Bounds on the magnetization curve of the spin-1 Heisenberg antiferromagnet on the J₁–J₂ body-centred cubic lattice, J = (1, 3/4)

Spins 1 sit on the infinite J₁–J₂ body-centred cubic lattice. Its 3D cell has one site (A), and A(1,0,0) is A shifted by (1,0,0) cells. Each cell's seven bonds form two symmetry classes:
class 1, J₁ = 1: A–A(1,0,0), A–A(0,1,0), A–A(0,0,1), A–A(1,1,1) (first neighbours, making a connected net)
class 2, J₂ = 3/4: A–A(1,1,0), A–A(1,0,1), A–A(0,1,1) (second neighbours, making separate nets)
H = Σ J Sᵢ·Sⱼ − h Σ Sᶻᵢ counts each bond once, with ħ = 1. Bound the ground-state energy per site e at every h ≥ 0, and the field h* at which all spins become polarized.

Decimal bounds and ranges are rounded outwards (lower ends down, upper ends up). Gaps come from the rounded bounds.

Let c₁, c₂ be the mean of ⟨S·S⟩ over each class, and m that of ⟨Sᶻ⟩. Then e = 4c₁ + (9/4)c₂ − hm. A piece with total spin T has Tᶻ ≤ T, so any rising line under its levels, plotted against T, is an operator inequality in Tᶻ. Averaged over the piece's symmetry copies, it holds for these means in any state. S₁, S₂, … are a piece's spins as listed, and a sum of spins shares its letter with its quantum number.

The bond A–A(1,0,0) has levels −2, −1, 1 at T = 0, 1, 2, so c₁ ≥ max[−2, 2m − 2, 4m − 3].
The bond A–A(1,1,0) likewise gives c₂ ≥ max[−2, 2m − 2, 4m − 3].
(a) On the complete multipartite graph of 1 + 1 + 2 + 2 sites {A, A(1,1,0), A(1,0,0), A(0,1,0), A(0,0,−1), A(1,1,1)}, K = S₃+S₄, L = S₅+S₆ and T = S₁+S₂+K+L give S₁·S₂ + S₁·K + S₁·L + S₂·K + S₂·L + K·L = (1/2)T(T+1) − (1/2)L(L+1) − (1/2)K(K+1) − 2. Its lowest level for each T is −8, −7, −5, −2, 2, 7, 13 at T = 0, 1, 2, 3, 4, 5, 6, and Tᶻ averages to 6m. So
  8c₁ + 5c₂ ≥ max[−8, 6m − 8, 12m − 9, 18m − 11, 24m − 14, 30m − 18, 36m − 23].

Minimizing e under these, with c₁ ≤ 1, c₂ ≤ 1 and |m| ≤ 1, gives a broken line:
h | optimal c₁, c₂ | optimal m | e ≥
0 to 3 | −13/8, 1 | 0 | −17/4
3 to 6 | −3/2, 1 | 1/6 | −15/4 − (1/6)h
6 to 9 | −5/4, 1 | 1/3 | −11/4 − (1/3)h
9 to 12 | −7/8, 1 | 1/2 | −5/4 − (1/2)h
12 to 62/5 | −1/2, 1 | 5/8 | 1/4 − (5/8)h
62/5 to 151/10 | −1/3, 14/15 | 2/3 | 23/30 − (2/3)h
151/10 to 89/5 | 1/3, 13/15 | 5/6 | 197/60 − (5/6)h
above 89/5 | 1, 1 | 1 | 25/4 − h
As e is concave in h, and its slope is at least −1, only the corners need proof, each by a positive combination of the inequalities. For example:
  h = 0: e = (1/4)(−c₂) + (1/2)(8c₁ + 5c₂) ≥ −1/4 − 4 = −17/4
  h = 12: e = (1/4)(−c₂) + (1/2)(8c₁ + 5c₂ − 24m) ≥ −1/4 − 7 = −29/4
  h = 89/5: e = (2/5)(c₁ − 4m) + (9/20)(8c₁ + 5c₂ − 36m) ≥ −6/5 − 207/20 = −231/20

Trial states give upper bounds. In the cone state the spins have an azimuth advancing by 90°, 90° and 90° per cell along the axes, and one polar angle θ. So e ≤ −(9/4) sin²θ + (25/4) cos²θ − h cos θ, which is least at cos θ = (1/17)h, up to 1.
State 1 has all spins up: c₁ = 1, c₂ = 1 and m = 1, so e ≤ 25/4 − h.

The pieces are added one at a time below. Gaps are relative to 2.250, the size of the trial energy at h = 0. The last column is what the inequalities allow once e is at most the trial energy, before that is rounded.
h | e ≥ from bonds | with (a) | e ≤ | gap | m over its saturated value
0 | −12.500 | −4.250 | −2.250 (cone) | 89% | ≤ 0.39
5 | −12.500 | −4.584 | −2.985 (cone) | 71% | ≤ 0.61
10 | −12.500 | −6.250 | −5.191 (cone) | 47% | 0.13 to 0.81
15 | −13.750 | −9.234 | −8.867 (cone) | 16% | 0.53 to 0.96

Above h = 89/5 the lower bound equals the polarized state's energy, so h* ≤ 89/5. The cone is lower than that state up to h = 17. So 17.000 ≤ h* ≤ 17.800.